Gap of an XYZ ferromagnet at its factorizing field on the Shastry–Sutherland lattice

Spins ½ sit on the Shastry–Sutherland lattice (each site has 4 axial bonds and 1 diagonal bond). H sums a term h over the bonds: P + Q, where P projects on |↑↑⟩ − 2|↓↓⟩ and Q on the singlet. Bound the least nonzero level Δ in the limit of large tori.

All bounds are rounded outwards (lower ones down, upper ones up). The percentage width comes from the printed bounds.

In Pauli matrices, h = 1/2 − (9/20)XX′ − (1/20)YY′ − (3/20)(Z + Z′). The two uniform products of |↑⟩ ± (√2/2)|↓⟩ have zero energy, and overlap by 1/3 per site. This H also governs the second moments of a random circuit of Haar gates on sites of dimension 3.

Upper bounds. Call one ground state's spin 0 and the orthogonal spin 1. Then h gives 01 the energy 9/10 and 11 the energy 1/5, with amplitude −1/10 for 01 ↔ 10 and −√2/5 for 01 ↔ 11. Waves of a few flips become orthogonal to both ground states on large tori. One flip spread evenly over all sites costs 5 × 4/5 = 4. The normalized uniform waves of one flip, two on axial bonds and two on diagonal bonds have the matrix [[4,−4/5,−2/5], [−4/5,73/10,−1/5], [−2/5,−1/5,37/5]], whose lowest level gives Δ ≤ 3.77. Bloch waves of all configurations within 1, 2, 3 moves of one flip (14, 68, 348 per cell, 0.1 s) give 3.77, 3.74, 3.73, and 90.7% of the best one's weight is on single flips. Allowing up to 4 moves gains nothing in the first 3 digits.

Lower bounds come from H² ≥ γH. In H², products of disjoint bonds are ≥ 0, and adjacent ones obey {h,h′} ≥ −c(h + h′), with c set by the worse parity sector of three spins:
on ↑↑↑, ↓↓↑, ↓↑↓, ↑↓↓: h + h′ = [[4,−4,0,−4], [−4,13,−5,0], [0,−5,10,−5], [−4,0,−5,13]]/10, {h,h′} = [[8,−28,40,−28], [−28,80,−65,41], [40,−65,50,−65], [−28,41,−65,80]]/100, c = 3/10
Also h² = h. So each bond is left with γ = 1 − 8 × 0.3 ≈ −1.4, which proves nothing.

Knabe's argument squares the star of bonds at each site, which counts each adjacent pair once and each h² twice. The star of 5 has gap ≥ 0.807 (a root of 25x⁴ − 250x³ + 839x² − 1070x + 438). Then each bond is left with γ = 0.807 + 0.807 − 1, and Δ ≥ 0.614.
The triangles of bonds have gap 7/5. Square each instead, correct the count of h², and pay c for the adjacent pairs left over. Then the weakest bonds, the axial ones, are left with γ = 1 × 7/5 − 6 × 0.3 ≈ −0.40, which proves nothing.

A semidefinite program instead splits H² − γH, sharing out its nearby products and each P and Q among clusters so that every cluster's operator is ≥ 0:
clusters added | shapes so far | unknown weights | Δ ≥ | seconds
three connected sites | 4 | 12 | fails (≈ −0.094) | 0.03
a site with its neighbours and all their mutual bonds | 5 | 38 | 1.25 | 0.1
loops of 3 and 4 sites | 6 | 42 | 1.74 | 0.1
all connected sets of 4 | 20 | 171 | 1.74 | 0.3
all connected sets of 5 | 72 | 1005 | 2.51 | 3
Without the products of disjoint bonds, the last row would give 1.11.

So 2.51 ≤ Δ ≤ 3.73, a width of 33% of the upper bound.